The monomer–dimer gas on a three-dimensional net with coordination 2, 3, 4 and 7

The infinite net has sites A, B, C and D in each cell (r₁,r₂,r₃). The bonds are A–A(1,0,0), A–A(0,1,0), A–B, A–B(1,−1,0), A–D(1,0,−1), B–C, C–D, D–D(1,0,0) and their translates, where a bare letter means cell 0. Dimers cover bonds, no two sharing a site, with activity z = 2. Bound the pressure p = lim (ln Z)/N per site.

Bounds are rounded outwards (lower ones down, upper ones up), and the gaps between them come from the printed numbers.

By Heilmann–Lieb the matching polynomial's roots are real, with squares x ≤ 4(7 − 1) = 24. So p is the mean of g(x) = ½ ln(1 + 2x), whose derivatives alternate in sign. By Godsil, ⟨xᵏ⟩ counts closed walks of length 2k on the tree of self-avoiding paths.

From A, the paths of 1, 2, … steps number 7, 31, 121, 446, 1636, and the closed walks of 2, 4, … steps 7, 7² + 4×6 + 2×2 + 3 = 80, 7³ + 2×7×31 + 4×6² + 2×2² + 3² + 121 = 1059, then 15111 and 225698.
From B, the paths of 1, 2, … steps number 3, 13, 61, 236, 876, and the closed walks of 2, 4, … steps 3, 3² + 2×6 + 1 = 22, 3³ + 2×3×13 + 2×6² + 1² + 61 = 239, then 3099 and 43876.
From C, the paths of 1, 2, … steps number 2, 5, 24, 106, 414, and the closed walks of 2, 4, … steps 2, 2² + 2 + 3 = 9, 2³ + 2×2×5 + 2² + 3² + 24 = 65, then 636 and 7515.
From D, the paths of 1, 2, … steps number 4, 13, 50, 202, 802, and the closed walks of 2, 4, … steps 4, 4² + 6 + 1 + 2×3 = 29, 4³ + 2×4×13 + 6² + 1² + 2×3² + 50 = 273, then 3070 and 39087.
With four rings of 4 bonds per cell, the mean first departs from that on the tree of all non-reversing paths at k = 4: 5487 − 8×4/4 = 5479.

For k = 0, 1, …, the moments mₖ = ⟨xᵏ⟩ begin 1, 4, 35, 409, 5479, 79044, 1192586, 18530348. The means of (24 − x)xᵏ begin 20, 61, 431, 4337, 52452, 704470.

A Gauss, Radau or Lobatto rule replaces the spectrum by a few weighted nodes with the same moments up to order K, fixing none, one or both ends of x's range as nodes. The others are the roots of a polynomial that is orthogonal under the weight which vanishes at those ends. The rule integrates a Hermite interpolant of g, whose remainder has one sign, so rules with a node at 0 give lower bounds and the others upper bounds.
K = 1: Lobatto gives (5/6) g(0) + (1/6) g(24), so p ≥ 0.324.
   Gauss gives g(4), so p ≤ 1.099.
K = 2: Radau gives (19/35) g(0) + (16/35) g(35/4), so p ≥ 0.666.
   Radau gives (400/419) g(61/20) + (19/419) g(24) ≈ 0.936 + 0.088, so p ≤ 1.024.
K = 3: Lobatto gives 0.4736 g(0) + 0.5098 g(431/61) + (137/8264) g(24) ≈ 0 + 0.6925 + 0.0323, so p ≥ 0.724.
   Gauss, from the roots of 19x² − 269x + 411, gives 0.7885 g(1.742) + 0.2115 g(12.42) ≈ 0.592 + 0.344, so p ≤ 0.936.
K = 4: Radau, from the roots of 411x² − 7601x + 24484, gives 0.3457 g(0) + 0.5284 g(4.154) + 0.1259 g(14.34) ≈ 0 + 0.589 + 0.213, so p ≥ 0.802.
   Radau, from the roots of 4899x² − 60449x + 78796, gives 0.73957 g(1.4814) + 0.2546 g(10.86) + 0.005839 g(24) ≈ 0.5092 + 0.3976 + 0.0114, so p ≤ 0.919.
K = 5: Lobatto, from the roots of 78796x² − 1330325x + 3797243, gives 0.3155 g(0) + 0.5296 g(3.639) + 0.1528 g(13.24) + 0.002065 g(24) ≈ 0 + 0.5597 + 0.2531 + 0.0040, so p ≥ 0.816.
   Gauss, from the roots of 8465x³ − 196084x² + 1063979x − 855161, gives 0.60287 g(0.9698) + 0.31238 g(6.741) + 0.084751 g(15.45) ≈ 0.3250 + 0.4175 + 0.1467, so p ≤ 0.890.

Gaps are relative to the last row's midpoint, p ≈ 0.861, and some odd K are skipped.
K | p ≥ | p ≤ | gap/p
6 | 0.840 | 0.884 | 5.1%
7 | 0.845 | 0.873 | 3.3%
8 | 0.853 | 0.871 | 2.1%
10 | 0.8575 | 0.8651 | 0.88%
12 | 0.8594 | 0.8628 | 0.39%
13 | 0.8597 | 0.8620 | 0.27%
These rules and 13 exact moments took 6 s. The Mayer series begins 4 − 35 + 1636/3 − 10958 ≈ −10444, with growing terms. Over a range of z, K = 8 gives:
z | p ≥ | p ≤
1/2 | 0.43751 | 0.43837
1 | 0.6287 | 0.6337
2 | 0.853 | 0.871
4 | 1.100 | 1.145
8 | 1.363 | 1.447
20 | 1.721 | 1.875

The covered share of the sites is ρ = ⟨zx/(1 + zx)⟩. Its derivatives in x alternate too, and the rules without the top node are Padé approximants. These are the first few.
ρ ≤ 4z/(1 + 4z) ≤ 0.8889
ρ ≥ 16z/(4 + 35z) ≥ 0.4324
ρ ≤ (76z + 411z²)/(19 + 269z + 411z²) ≤ 0.8160
ρ ≥ (1644z + 16019z²)/(411 + 7601z + 24484z²) ≥ 0.5932
ρ ≤ (33860z + 488061z² + 855161z³)/(8465 + 196084z + 1063979z² + 855161z³) ≤ 0.7707
K = 13 gives 0.705 ≤ ρ ≤ 0.717. The Bethe approximation, which ignores rings, gives p ≈ 0.8606, and that is not excluded by the bounds.